Classical spins with Kitaev terms on the fcc lattice, with J₁, K₁ and J₂

The infinite fcc lattice consists of the integer points (x, y, z) with x + y + z even, with metric R² = x² + y² + z². Each site has a classical unit vector S in three dimensions, and each pair of class 1 has the energy J₁ S·S′ + K₁ S_γS′_γ and each pair of class 2 has the energy J₂ S·S′. For the separation (x, y, z) from S to S′, n is the shortest integer vector along it, and γ is the axis on which n vanishes.

class | R² | example | pairs per site
1 | 2 | (0,0,0) to (1,1,0) | 6
2 | 4 | (0,0,0) to (2,0,0) | 3

Bound the ground-state energy per site, E₀, for (J₁, K₁, J₂) = (3, −1, 1), (−5, −4, 2), (5, 1, 3) and (1, 6, 1).

Decimal bounds are rounded outwards (lower ones down, upper ones up). Gaps come from the printed bounds.

The Luttinger–Tisza method relaxes |S| = 1 on every site to ⟨|S|²⟩ = 1 on average. The energy is then a quadratic form in Fourier modes, so E₀ ≥ min λ(k), where λ is the lowest eigenvalue of Λ = ½ Σ M e^(ik·r), summed over the separations r, with M the matrix of a bond S·MS′. Here k·r = ux + vy + wz. The nonzero upper entries are
Λ(x,x) = 2J₁(cos u cos v + cos u cos w + cos v cos w) + 2K₁ cos v cos w + J₂(cos 2u + cos 2v + cos 2w)
Λ(y,y) = 2J₁(cos u cos v + cos u cos w + cos v cos w) + 2K₁ cos u cos w + J₂(cos 2u + cos 2v + cos 2w)
Λ(z,z) = 2J₁(cos u cos v + cos u cos w + cos v cos w) + 2K₁ cos u cos v + J₂(cos 2u + cos 2v + cos 2w)

Symmetric points of the zone, with some exact eigenvalues, are:
k₁ = (0°, 0°, 0°): 6J₁ + 2K₁ + 3J₂ (×3)
k₂ = (180°, 0°, 0°): 3J₂ − 2J₁ − 2K₁ (×2), 2K₁ + 3J₂ − 2J₁
k₃ = (180°, 90°, 0°): J₂ − 2J₁ − 2K₁, J₂ − 2J₁ (×2)
k₄ = (90°, 90°, 90°): −3J₂ (×3)

For (3, −1, 1), the largest singular value of M is 3 in class 1 and 1 in class 2, so term by term E₀ ≥ −6·3 − 3·1 = −21.
In floating point, λ = 19, −5, −5, −3 at the symmetric points. The least found is −11/2, at k = (180°, 60°, 0°). A grid of N steps along each reciprocal period misses at most B(2π/N)²/8, where B sums bounds on Λ's second derivatives in those phases. With B = 33, the grids N = 8, 64, 512 (refined only where needed, in interval arithmetic) have the least λ = −5.4853, −5.4997, −11/2, and so prove E₀ ≥ −8.1, −5.540, −5.5007, in 6 s. The eigenvector there is linearly polarized.
Coplanar spins, optimized in the 8-site cell with periods (2,0,0), (0,2,0), (1,1,4) (directions not listed), have energies per site, coupling by coupling, of (−6, −1.4142, 2) and E ≤ −5.4142. So −5.5007 ≤ E₀ ≤ −5.4142. Relative to the size of the upper bound, the gaps were 288% (terms) and 1.6% (Luttinger–Tisza).

For (−5, −4, 2), the largest singular value of M is 9 in class 1 and 2 in class 2, so term by term E₀ ≥ −6·9 − 3·2 = −60.
Here λ = −32, 8, 12, −6 at the symmetric points. The least found is −32, at k₁. With B = 75, the grids N = 8, 64, 8192 each have the least λ = −32, and so prove E₀ ≥ −37.8, −32.091, −32.0001, in 0.1 s.
Parallel spins along (0,1,0) have energies (−30, −8, 6) and E = −32. So −32.0001 ≤ E₀ ≤ −32. The gaps were 88% (terms) and 0.00031% (Luttinger–Tisza, all from the grid and rounding).

For (5, 1, 3), the largest singular value of M is 6 in class 1 and 3 in class 2, so term by term E₀ ≥ −6·6 − 3·3 = −45.
Here λ = 41, −3, −9, −9 at the symmetric points. The least found is −9, at k₃ and k₄. With B = 75, the grids N = 8, 64, 128 each have the least λ = −9, and so prove E₀ ≥ −14.8, −9.091, −9.023, in 3 s.
Collinear spins with periods (1,0,1), (0,1,1), (1,1,−2), pointing along [1,0,0] at (0,0,0); [−1,0,0] at (2,0,0), have energies (0, 0, −9) and E = −9. So −9.023 ≤ E₀ ≤ −9. The gaps were 400% (terms) and 0.26% (Luttinger–Tisza, all from the grid and rounding).

For (1, 6, 1), the largest singular value of M is 7 in class 1 and 1 in class 2, so term by term E₀ ≥ −6·7 − 3·1 = −45.
Here λ = 21, −11, −13, −3 at the symmetric points. The least found is −13, at k₃. With B = 36, the grids N = 8, 64, 8192 each have the least λ = −13, and so prove E₀ ≥ −15.8, −13.044, −13.0001, in 0.4 s.
Collinear spins with periods (2,0,0), (0,2,0), (1,1,2), pointing along [0,0,1] at (0,0,0), (0,1,1); [0,0,−1] at (1,1,0), (1,0,1), have energies (−2, −12, 1) and E = −13. So −13.0001 ≤ E₀ ≤ −13. The gaps were 246% (terms) and 0.00077% (Luttinger–Tisza, all from the grid and rounding).